Certifying the spin gap of a nine-site piece of the triangular lattice in the Hubbard model

The sites, with one orbital each, lie on a triangular grid:

   1       2   3
 4   5   6       7
           8   9

The 10 nearest-neighbour bonds are 2–3, 4–5–6, 8–9, 1–4, 1–5, 2–6, 3–7, 6–8 and 7–9. The Hamiltonian is H = −t Σ hᵢⱼ + U Σ nᵢ↑nᵢ↓, where hᵢⱼ = Σσ (c†ᵢσ cⱼσ + h.c.) hops along a bond. Here t = 1 and U = 4, so energies are in units of t.

For nine electrons in this finite lattice model, E(S) is the lowest energy with total spin S. Which spin lies lowest, and by how much?

Bounds are rounded outwards (lower ones down, upper ones up). Gaps and percentages come from the rounded numbers.

The one-electron levels are −2.348, −1.845, −1 (twice), 0.593, 1 (twice), 1.447 and 2.154, so nine free electrons leave an open shell, with one in the orbital at 0.593. Site by site, the frontier orbital is (0.31, 0.35, 0.12, 0.31, −0.50, −0.33, −0.42, 0.35, 0.12) at 0.593. The odd ring on sites 1, 4 and 5 puts the graph outside Lieb's theorem. The table has the first four of the five possible spins.

S | multiplets | free electrons | E(S) ≤ (numerical eigenvector)
1/2 | 8,820 | −11.79 | −5.341
3/2 | 5,760 | −9.79 | −4.540
5/2 | 1,215 | −7.79 | −3.464
7/2 | 80 | −4.50 | −1.987

The trial states suggest Δ = E(3/2) − E(1/2) ≈ 0.801, but a positive lower bound on Δ needs a lower bound on E(3/2) above −5.341. We minimize ⟨H⟩ over moments for which ⟨A†B⟩ is a positive semidefinite matrix, and verify the dual solution in interval arithmetic. The sector enters as ⟨A†Z⟩ = 0 for Z = Σnᵢ − 9 and the total Sᶻ − S and S⁺, which annihilate a multiplet's top state. Moments are averaged over the four permutations of the sites that preserve H. Rung 0 draws A and B from 1, cᵢσ, nᵢ, nᵢ↑nᵢ↓, cᵢ↑cᵢ↓ and the spins Sᵢ, and each later rung adds a family, all together with adjoints, spin-rotated images and i ↔ j.

rung | added | moments | seconds | E(1/2) ≥ | E(3/2) ≥ | Δ ≥ | Δ ≤
0 | – | 256 and 256 | 0.1 | −11.554 | −9.789 | −4.448 | 7.014
1 | nᵢ↓cᵢ↑ on the 9 sites | 364 and 364 | 0.2 | −6.318 | −5.444 | −0.103 | 1.778
2 | Sᶻᵢcⱼ↑ + S⁻ᵢcⱼ↓ on the 10 bonds | 754 and 754 | 0.6 | −5.686 | −4.916 | 0.425 | 1.146
3 | Sᶻᵢcₖ↑ + S⁻ᵢcₖ↓ on the 10 pairs i, k two bonds apart | 1416 and 1416 | 2.3 | −5.587 | −4.852 | 0.489 | 1.047
4 | c†ⱼ↓cᵢ↑cᵢ↓ on the 10 bonds | 2173 and 2173 | 8.3 | −5.566 | −4.795 | 0.546 | 1.026
5 | c†c and cc on all 36 pairs (the D, Q and G conditions) | 3495 and 3495 | 40 | −5.501 | −4.686 | 0.655 | 0.961
6 | nᵢcⱼ↑ on the 10 bonds | 4328 and 4328 | 62 | −5.480 | −4.672 | 0.669 | 0.940

Rung 2 is the first to prove Δ > 0, and the last bracket is 34% as wide as the expected gap. For the other spins, rung 1 without the condition on S⁺ gives E(S) ≥ −4.111 for all S ≥ 5/2. So the ground state is a doublet, and these bounds put every other spin at least 0.669 higher. The differences of each rung's two lower bounds, 0.874, 0.770, 0.735, 0.771, 0.815 and 0.808 from rung 1 on, are only estimates. At rung 4, a rotation-invariant mixture with only ⟨S²⟩ ≥ 15/4 has 1032 moments and gives E(3/2) ≥ −5.564, a loss of 0.769. Keeping Sᶻ = 3/2 but dropping the condition on S⁺ gives −4.797, a loss of 0.002.

Some uncertified moments at rung 6, beside the symmetry-averaged trial states', are:

moment | S = 1/2, optimum | S = 1/2, trial | S = 3/2, optimum | S = 3/2, trial
⟨Sᶻ₁⟩ | 0.061 | 0.019 | 0.274 | 0.373
⟨Sᶻ₂⟩ | 0.096 | 0.133 | 0.189 | 0.142
⟨Sᶻ₃⟩ | −0.034 | −0.073 | 0.117 | 0.080
⟨Sᶻ₅⟩ | 0.205 | 0.306 | 0.041 | −0.093
⟨Sᶻ₆⟩ | −0.047 | −0.086 | 0.126 | 0.195
⟨Sᶻ₇⟩ | 0.097 | 0.123 | 0.172 | 0.209
⟨h₁₄⟩ | 1.140 | 1.381 | 0.455 | 0.082
⟨h₁₅⟩ | 0.573 | 0.458 | 0.738 | 0.879
⟨h₂₃⟩ | 1.075 | 1.089 | 0.854 | 0.993
⟨h₂₆⟩ | 0.905 | 0.894 | 0.715 | 0.654
⟨h₃₇⟩ | 1.008 | 1.012 | 0.837 | 0.794
⟨h₅₆⟩ | 0.907 | 0.929 | 0.902 | 0.866
electrons per orbital at −1.000 | 1.714 | 1.722 | 1.409 | 1.409
electrons per orbital at 0.593 | 0.834 | 0.936 | 0.815 | 0.724
electrons per orbital at 1.000 | 0.340 | 0.266 | 0.665 | 0.727
electrons per orbital at 1.447 | 0.266 | 0.296 | 0.298 | 0.280
electrons per orbital at 2.154 | 0.154 | 0.159 | 0.184 | 0.181

For other values of U the first rungs give these lower bounds on Δ.

U | E(1/2) ≤ | E(3/2) ≤ | difference | rung 1 | rung 2 | rung 3 | rung 4
−8 | −36.931 | −30.643 | 6.288 | 4.620 | 5.171 | 5.245 | 5.425
−2 | −16.845 | −14.334 | 2.511 | 1.905 | 2.022 | 2.063 | 2.164
1 | −9.694 | −8.010 | 1.684 | 1.385 | 1.516 | 1.534 | 1.564
2 | −7.908 | −6.553 | 1.355 | 0.773 | 1.061 | 1.096 | 1.147
8 | −2.995 | −2.620 | 0.375 | −0.444 | 0.067 | 0.162 | 0.190
16 | −1.552 | −1.366 | 0.186 | −0.265 | 0.003 | 0.085 | 0.092